Casimir bounds for a Heisenberg magnet on an infinite decorated chain of four sites per cell

Site i has spin sᵢ and spin vector Sᵢ (ħ = 1). H is the sum of h over all shifts of the site numbers by multiples of 4. Enclose the ground-state energy per cell, e₀, for
  (a) h = S₁·S₃ + 2S₁·S₆ + 4S₂·S₃ + 2S₂·S₄ + 2S₂·S₅ + 2S₃·S₆ + 2S₃·S₇, with all spins 1/2
  (b) h = S₁·S₃ + 3S₁·S₆ + S₂·S₃ + 3S₂·S₄ + S₂·S₅ + 2S₃·S₆ + 3S₃·S₇, with spin 1/2 on sites 1, 2 and 3; 1 on site 4

Bounds are rounded outwards (lower ones down, upper ones up). Percentages come from the rounded numbers as printed.

(a) Giving each term its own lowest eigenvalue, e₀ ≥ −45/4. Larger blocks can do better, and the addition of angular momenta solves some of them. Translates of a term count as the same term.

If the spins of two groups of sites add up to p ≥ q, the scalar product of their spin vectors is at least −q(p + 1). Allowing stars (a site with some of its neighbours), write h as the sum of the left sides in
  S₂·S₃ ≥ −(1/2)·(3/2) = −3/4
  S₆·(S₁ + S₇ + S₈ + S₉) ≥ −(1/2)·3 = −3/2
  S₆·(S₁ + S₃ + S₇ + S₈ + S₉) ≥ −(1/2)·(7/2) = −7/4
  S₇·(S₃ + S₅ + S₆ + S₁₀ + S₁₁) ≥ −7/4
The shared terms add up: 1 + 1 + 1 + 1 = 4 for S₂·S₃; 1 + 1 = 2 for S₁·S₆, S₂·S₄, S₂·S₅, S₃·S₆; 1·2 = 2 for S₃·S₇. So e₀ ≥ −23/4 = −5.75.

Over all pairs of a group with total spin S, Σ Sᵢ·Sⱼ = [S(S+1) − Σ sᵢ(sᵢ+1)]/2. Allowing fully connected groups, write h as the sum of the left sides in
  (1/2)S₂·(S₃ + S₄ + S₅) ≥ −(1/2)·(1/2)·(5/2) = −5/8
  (3/2)S₆·(S₁ + S₇ + S₈ + S₉) ≥ −(3/2)·(1/2)·3 = −9/4
  (1/4)S₃·(S₁ + S₂) ≥ −(1/4)·(1/2)·2 = −1/4
  (1/4)S₇·(S₃ + S₅ + S₆ + S₁₁) ≥ −(1/4)·(1/2)·3 = −3/8
  (1/2)[S₁·S₃ + S₁·S₆ + S₃·S₆] ≥ (1/2)(3/4 − 3·(3/4))/2 = −3/8
  (3/2)[S₃·S₆ + S₃·S₇ + S₆·S₇] ≥ (3/2)(3/4 − 3·(3/4))/2 = −9/8
Here 1/2 + 3/2 + 1/4 + 1/4 + 3/2 = 4 for S₂·S₃; 1/2 + 3/2 = 2 for S₂·S₄, S₂·S₅, S₃·S₆; 3/2 + 1/2 = 2 for S₁·S₆; 1/4 + 1/4 + 1/2 = 1 for S₁·S₃; (1/4)·2 + 3/2 = 2 for S₃·S₇. So e₀ ≥ −5. Allowing bipartite blocks (two groups with every bond between them) gains nothing.

For an upper bound, take the state, repeated every eight sites, with
  S₃ + S₄ + S₅ (spin 3/2) and S₂ coupled to spin 1 up, with scalar product −5/4 and ⟨S₂ᶻ⟩ = −1/4, ⟨S₃ᶻ⟩ = ⟨S₄ᶻ⟩ = ⟨S₅ᶻ⟩ = 5/12
  S₇ + S₈ + S₉ (spin 3/2) and S₆ coupled to spin 1 down, with scalar product −5/4 and ⟨S₆ᶻ⟩ = 1/4, ⟨S₇ᶻ⟩ = ⟨S₈ᶻ⟩ = ⟨S₉ᶻ⟩ = −5/12
In a group of sites at its largest spin p, Sᵢ acts as sᵢ/p times the group's spin, and an inner bond gives sᵢsⱼ. The moments follow from a rule: if spins p and q are coupled to total spin S with Sᶻ = S, the first has the mean z component [S(S+1) + p(p+1) − q(q+1)]/(2S + 2). A bond between separate factors of the state gives ⟨Sᵢᶻ⟩⟨Sⱼᶻ⟩. Two cells give e₀ ≤ [(−5/12)·(5/12) + 2·(−5/12)·(1/4) + 4·(−5/12) + 2·(−5/12) + 2·(−5/12) + 2·(5/12)·(1/4) + 2·(5/12)·(−5/12) + (5/12)·(−5/12) + 2·(5/12)·(−1/4) + 4·(−5/12) + 2·(−5/12) + 2·(−5/12) + 2·(−5/12)·(−1/4) + 2·(−5/12)·(5/12)]/2 = −185/48 ≤ −3.8541.

Hence −5 ≤ e₀ ≤ −3.8541, a gap of 30% of the trial energy's depth below the spectrum's mean (at 0). A ring of 12 sites gives −4.056 (uncertified).

(b) Term by term, e₀ ≥ −45/4.

Allowing stars, write h as the sum of the left sides in
  2S₆·(S₁ + S₈) ≥ −2·(1/2)·(5/2) = −5/2
  S₆·(S₁ + S₃ + S₈ + S₉) ≥ −7/4
  (1/2)S₇·(S₃ + S₁₁) ≥ −(1/2)·(1/2)·2 = −1/2
  S₇·(S₃ + S₅ + S₆ + S₁₀ + S₁₁) ≥ −7/4
Here 2 + 1 = 3 for S₁·S₆, S₂·S₄; 1 + 1 = 2 for S₃·S₆; (1/2)·2 + 1·2 = 3 for S₃·S₇. So e₀ ≥ −13/2 = −6.5.

Allowing fully connected groups, write h as the sum of the left sides in
  2S₆·(S₁ + S₈) ≥ −5/2
  S₆·(S₁ + S₈ + S₉) ≥ −3/2
  S₇·(S₃ + S₅ + S₁₀ + S₁₁) ≥ −3/2
  S₃·S₆ + S₃·S₇ + S₆·S₇ ≥ (3/4 − 3·(3/4))/2 = −3/4
Here 2 + 1 = 3 for S₁·S₆, S₂·S₄; 1·2 + 1 = 3 for S₃·S₇; 1 + 1 = 2 for S₃·S₆. So e₀ ≥ −25/4 = −6.25. Allowing bipartite blocks gains nothing.

For an upper bound, take the state, repeated every eight sites, with
  S₁ + S₈ (spin 3/2) and S₆ coupled to spin 1 up, with scalar product −5/4 and ⟨S₁ᶻ⟩ = 5/12, ⟨S₆ᶻ⟩ = −1/4, ⟨S₈ᶻ⟩ = 5/6
  S₅ + S₁₂ (spin 3/2) and S₁₀ coupled to spin 1 up, with scalar product −5/4 and ⟨S₅ᶻ⟩ = 5/12, ⟨S₁₀ᶻ⟩ = −1/4, ⟨S₁₂ᶻ⟩ = 5/6
  the singlet S₃·S₇ = −3/4
Two cells give e₀ ≤ [3·(−5/12) + 3·(−5/6) + (−1/4)·(5/12) + 3·(−3/4) + 3·(−5/12) + 3·(−5/6) + (−1/4)·(5/12)]/2 = −239/48 ≤ −4.9791.

Hence −6.25 ≤ e₀ ≤ −4.9791, a gap of 26% of the trial energy's depth below the spectrum's mean (at 0). A ring of 12 sites, which the trial state does not fit, gives −4.808.